Sturmian bounds for Li₂HeH₂⁹⁺ as a piece of the simple cubic lattice

Nuclei 1–5, of charges 3, 1, 3, 2, 1, are fixed at (0,0,1), (0,1,1), (1,1,0), (1,1,1) and (2,1,1), in units of 0.6. An electron in ℝ³, at distances r₁, …, r₅ from them, has H = −½Δ − 3/r₁ − 1/r₂ − 3/r₃ − 2/r₄ − 1/r₅ in atomic units. We enclose its ground energy E.

Bounds are rounded outwards (lower ones down, upper ones up), and the ratios Mv/v up for E's lower bound and down for its upper one. Gaps and percentages of −E come from the printed bounds.

The point group is C₁, and no two sites are equivalent. The table gives the distances Rᵢⱼ, the potential of the other charges Zⱼ, and ⟨H⟩ (rounded up) in each nucleus's own 1s orbital. Distances, overlaps and matrices are shown rounded, but used unrounded.
site | to 1 | to 2 | to 3 | to 4 | to 5 | Σ Zⱼ/Rᵢⱼ | 1s energy
1 | 0 | 0.6 | 1.04 | 0.849 | 1.34 | 7.66 | −11.9
2 | 0.6 | 0 | 0.849 | 0.6 | 1.2 | 12.7 | −7.82
3 | 1.04 | 0.849 | 0 | 0.6 | 0.849 | 8.58 | −12.7
4 | 0.849 | 0.6 | 0.6 | 0 | 0.6 | 11.9 | −11.8
5 | 1.34 | 1.2 | 0.849 | 0.6 | 0 | 9.94 | −7.11
Site 3 gives E ≤ −12.7, and merging all 10 units of charge gives E ≥ −50.

In the inner product of −½Δ + k²/2, k/rᵢ = Σₙ Pᵢₙ/n, where Pᵢₙ projects on the n² Sturmians of shell n about site i (hydrogen orbitals, all with exponent k). So H ≥ −k²/2 exactly when K = Σ ZᵢPᵢₙ/n is at most k (Birman–Schwinger). Past shell N, replacing 1/n by 1/(N+1) raises K and gives a lower bound on E, while replacing it by 0 gives an upper bound. As Σₙ Pᵢₙ = 1, either leaves a finite matrix.

For N = 1, K ≤ 5 + ½Σ ZᵢPᵢ₁, and that sum's nonzero eigenvalues are those of Mᵢⱼ = S(Rᵢⱼ)Zⱼ, with the overlap S(R) = (1+kR)e^(−kR). For a positive v, the top one lies between the least and greatest (Mv)ᵢ/vᵢ (Collatz–Wielandt). At k = 6.6, S(0.6) = 0.095, S(0.849) = 0.024, S(1.04) = 0.0083, S(1.2) = 0.0032 and S(1.34) = 0.0014. Here are M and a v:
M | 1 | 2 | 3 | 4 | 5 | v | Mv/v
1 | 3 | 0.095 | 0.025 | 0.049 | 0.001 | 1 | 3.195
2 | 0.284 | 1 | 0.073 | 0.189 | 0.003 | 1 | 1.623
3 | 0.025 | 0.024 | 3 | 0.189 | 0.024 | 2 | 3.132
4 | 0.073 | 0.095 | 0.284 | 2 | 0.095 | 1 | 2.830
5 | 0.004 | 0.003 | 0.073 | 0.189 | 1 | 1 | 1.343
So K ≤ 5 + 3.195/2 ≤ 6.6, and E ≥ −21.78.
For the upper bound, K ≥ Σ ZᵢPᵢ₁. At k = 3.9, S(0.6) = 0.322, S(0.849) = 0.157, S(1.04) = 0.088, S(1.2) = 0.053 and S(1.34) = 0.033. Here are M and a v:
M | 1 | 2 | 3 | 4 | 5 | v | Mv/v
1 | 3 | 0.322 | 0.263 | 0.315 | 0.033 | 11 | 3.927
2 | 0.965 | 1 | 0.472 | 0.643 | 0.053 | 8 | 4.152
3 | 0.263 | 0.157 | 3 | 0.643 | 0.157 | 14 | 3.904
4 | 0.472 | 0.322 | 0.965 | 2 | 0.322 | 12 | 3.907
5 | 0.100 | 0.053 | 0.472 | 0.643 | 1 | 5 | 4.171
So K reaches 3.904 ≥ 3.9, and E ≤ −7.605.

More shells, with k tuned, give these bounds in interval arithmetic.
N | functions | tail 10/(N+1) | lower | upper | gap/(−E) | time
1 | 5 | 5 | −21.5 | −7.6 | 97% | 20 ms
2 | 25 | 10/3 | −15.9 | −11.1 | 33% | 20 ms
3 | 70 | 5/2 | −14.8 | −13.3 | 10% | 30 ms
4 | 150 | 2 | −14.57 | −14.07 | 3.5% | 40 ms
6 | 455 | 10/7 | −14.46 | −14.30 | 1.1% | 0.2 s
8 | 1020 | 10/9 | −14.424 | −14.353 | 0.49% | 1.3 s
10 | 1925 | 10/11 | −14.412 | −14.371 | 0.29% | 4.1 s
From N = 6 to 10 the gap falls like N^−2.7. The upper bound passes site 3's −12.7 by N = 3. An uncertified Ritz calculation in 278 Gaussians gives −14.396.

A cut only misprices the weight beyond it. Here, uncertified, are the N = 10 trial state's weights ⟨Pᵢₙ⟩ in percent, the Gaussians' ⟨1/rᵢ⟩ = −∂E/∂Zᵢ, and the same derivative of the N = 2 lower bound.
site | n=1 | 2 | 3 | 4 | 5 | n>5 | ⟨1/rᵢ⟩ | at N=2
1 | 16.4 | 21.9 | 29.5 | 20.2 | 5.6 | 6.4 | 1.57 | 2.32
2 | 14.8 | 38.6 | 31.0 | 8.6 | 2.9 | 4.1 | 1.69 | 1.89
3 | 40.5 | 31.8 | 19.0 | 5.0 | 1.4 | 2.3 | 2.31 | 3.35
4 | 37.5 | 39.9 | 15.3 | 2.9 | 1.8 | 2.6 | 2.27 | 2.37
5 | 3.9 | 20.8 | 39.0 | 24.2 | 5.2 | 6.9 | 1.25 | 1.64
So ⟨−½Δ⟩ ≈ −14.40 + 3×1.57 + 1.69 + 3×2.31 + 2×2.27 + 1.25 ≈ 4.7. Cutting only some sites from 6 shells to 2 drops the lower bound from −14.46 to −15.02 for {1} (3.9% of −E), −14.65 for {3} (1.3%), −14.63 for {5} (1.2%), −14.57 for {4} (0.77%) and −14.54 for {2} (0.56%).

Changing the charge of {4}, at N = 6:
charge | E
0.5 | [−11.52, −11.34]
1 | [−12.42, −12.24]
1.5 | [−13.39, −13.22]
2 | [−14.46, −14.30]
2.5 | [−15.66, −15.50]
3 | [−17.04, −16.84]
E is concave in it, with slope −⟨1/r₄⟩. So the chords from 2 to 1 and 2.5 prove 1.8 ≤ ⟨1/r₄⟩ ≤ 2.72.